Positive operators on three qubits: is AB + BA ≥ 0?

X, Y, Z are Pauli matrices, and a string is a product of them. Show that A and B are nonnegative, and decide whether AB + BA ≥ 0, as it would be for numbers.
  (a) A = 7 + 3Z₂ + Z₂Z₃ − 3Y₁Y₃; B = 3 − X₃ + 2Z₃
  (b) A = 6 − Z₂ − 4Z₂Z₃ − 2Y₁Y₃; B = 6 − 3X₃ − 3Z₃
  (c) A = 6 + 2Z₂ + Z₂Z₃ − 3Y₁Y₃; B = 6 − 4X₃ + 3Z₃
  (d) A = 7 − Z₂ − 4Z₂Z₃ − 4Y₁Y₃; B = 6 + 4X₃ + 4Z₃

Bounds are rounded outwards (lower ones down, upper ones up).

(a) A sum Σ aP of mutually anticommuting strings squares to Σ a², so it is at least −√(Σ a²). Splitting the terms into such groups,
  Z₂Z₃ − 3Y₁Y₃ ≥ −√(1 + 9) = −√10
  3Z₂ ≥ −3
and A ≥ 4 − √10 ≥ 0.83. Likewise
  −X₃ + 2Z₃ ≥ −√(1 + 4) = −√5
and B ≥ 3 − √5 ≥ 0.76. If A and B commuted, that would settle it. But AB − BA = −2iZ₂Y₃ − 6iY₁Z₃ − 12iY₁X₃.

Anticommuting pairs drop out of the symmetric product: AB + BA = 42 − 6Z₂X₃ + 18Z₂Z₃ + 22Z₂ − 18Y₁Y₃ − 14X₃ + 28Z₃. The question is whether M = AB + BA = 42 + 2H is nonnegative, where H = −3Z₂X₃ + 9Z₂Z₃ + 11Z₂ − 9Y₁Y₃ − 7X₃ + 14Z₃.

Take the state (unnormalized, with Z = 1 on ↑):
  |↑↓↑⟩ − 5|↑↓↓⟩ − 4|↓↓↑⟩ − 4|↓↓↓⟩ on sites 1, 2 and 3, with ⟨Z₂⟩ = −1, ⟨X₃⟩ = 11/29, ⟨Z₃⟩ = −12/29, ⟨Y₁Y₃⟩ = 24/29, ⟨Z₂X₃⟩ = −11/29, ⟨Z₂Z₃⟩ = 12/29
This gives ⟨H⟩ = −3·(−11/29) + 9·(12/29) + 11·(−1) − 9·(24/29) − 7·(11/29) + 14·(−12/29) = −639/29 ≤ −22.0344. Then ⟨M⟩ = 42 + 2·(−639/29) = −60/29 ≤ −2.0689, so the inequality is false. M's least eigenvalue (uncertified) is about −2.091.

(b) Grouping the terms,
  −4Z₂Z₃ − 2Y₁Y₃ ≥ −√(16 + 4) = −2√5
  −Z₂ ≥ −1
and A ≥ 5 − 2√5 ≥ 0.52. Likewise
  −3X₃ − 3Z₃ ≥ −√(9 + 9) = −3√2
and B ≥ 6 − 3√2 ≥ 1.75. But AB − BA = 24iZ₂Y₃ − 12iY₁Z₃ + 12iY₁X₃.

Now AB + BA = 72 + 6Z₂X₃ − 42Z₂Z₃ + 12Z₂ − 24Y₁Y₃ − 36X₃ − 36Z₃. The question is whether M = AB + BA = 72 + 6H is nonnegative, where H = Z₂X₃ − 7Z₂Z₃ + 2Z₂ − 4Y₁Y₃ − 6X₃ − 6Z₃.

Take the state:
  6|↑↑↑⟩ + |↑↑↓⟩ − |↓↑↓⟩ on sites 1, 2 and 3, with ⟨Z₂⟩ = 1, ⟨X₃⟩ = ⟨Y₁Y₃⟩ = ⟨Z₂X₃⟩ = 6/19, ⟨Z₃⟩ = ⟨Z₂Z₃⟩ = 17/19
This gives ⟨H⟩ = 6/19 − 7·(17/19) + 2 − 4·(6/19) − 6·(6/19) − 6·(17/19) = −237/19 ≤ −12.4736. Then ⟨M⟩ = 72 + 6·(−237/19) = −54/19 ≤ −2.8421, so the inequality is false. M's least eigenvalue is about −2.948.

(c) Grouping the terms,
  Z₂Z₃ − 3Y₁Y₃ ≥ −√(1 + 9) = −√10
  2Z₂ ≥ −2
and A ≥ 4 − √10 ≥ 0.83. Likewise
  −4X₃ + 3Z₃ ≥ −√(16 + 9) = −5
and B ≥ 1. But AB − BA = −8iZ₂Y₃ − 24iY₁Z₃ − 18iY₁X₃.

Now AB + BA = 72 − 16Z₂X₃ + 24Z₂Z₃ + 30Z₂ − 36Y₁Y₃ − 48X₃ + 36Z₃. The question is whether M = AB + BA = 72 + 2H is nonnegative, where H = −8Z₂X₃ + 12Z₂Z₃ + 15Z₂ − 18Y₁Y₃ − 24X₃ + 18Z₃.

Take the state:
  |↑↓↑⟩ + 2|↑↓↓⟩ + |↓↓↑⟩ on sites 1, 2 and 3, with ⟨Z₂⟩ = −1, ⟨X₃⟩ = ⟨Y₁Y₃⟩ = 2/3, ⟨Z₃⟩ = −1/3, ⟨Z₂X₃⟩ = −2/3, ⟨Z₂Z₃⟩ = 1/3
This gives ⟨H⟩ = −8·(−2/3) + 12·(1/3) + 15·(−1) − 18·(2/3) − 24·(2/3) + 18·(−1/3) = −119/3 ≤ −39.6666. Then ⟨M⟩ = 72 + 2·(−119/3) = −22/3 ≤ −7.3333, so the inequality is false. M's least eigenvalue is about −7.639.

(d) Grouping the terms,
  −4Z₂Z₃ − 4Y₁Y₃ ≥ −√(16 + 16) = −4√2
  −Z₂ ≥ −1
and A ≥ 6 − 4√2 ≥ 0.34. Likewise
  4X₃ + 4Z₃ ≥ −√(16 + 16) = −4√2
and B ≥ 6 − 4√2 ≥ 0.34. But AB − BA = −32iZ₂Y₃ + 32iY₁Z₃ − 32iY₁X₃.

Now AB + BA = 84 − 8Z₂X₃ − 56Z₂Z₃ − 44Z₂ − 48Y₁Y₃ + 56X₃ + 56Z₃. The question is whether M = AB + BA = 84 + 4H is nonnegative, where H = −2Z₂X₃ − 14Z₂Z₃ − 11Z₂ − 12Y₁Y₃ + 14X₃ + 14Z₃.

Take the state:
  3|↑↑↑⟩ − 2|↑↑↓⟩ − 2|↓↑↓⟩ on sites 1, 2 and 3, with ⟨Z₂⟩ = 1, ⟨X₃⟩ = ⟨Z₂X₃⟩ = −12/17, ⟨Z₃⟩ = ⟨Z₂Z₃⟩ = 1/17, ⟨Y₁Y₃⟩ = 12/17
This gives ⟨H⟩ = −2·(−12/17) − 14·(1/17) − 11 − 12·(12/17) + 14·(−12/17) + 14·(1/17) = −475/17 ≤ −27.9411. Then ⟨M⟩ = 84 + 4·(−475/17) = −472/17 ≤ −27.7647, so the inequality is false. M's least eigenvalue is about −27.882.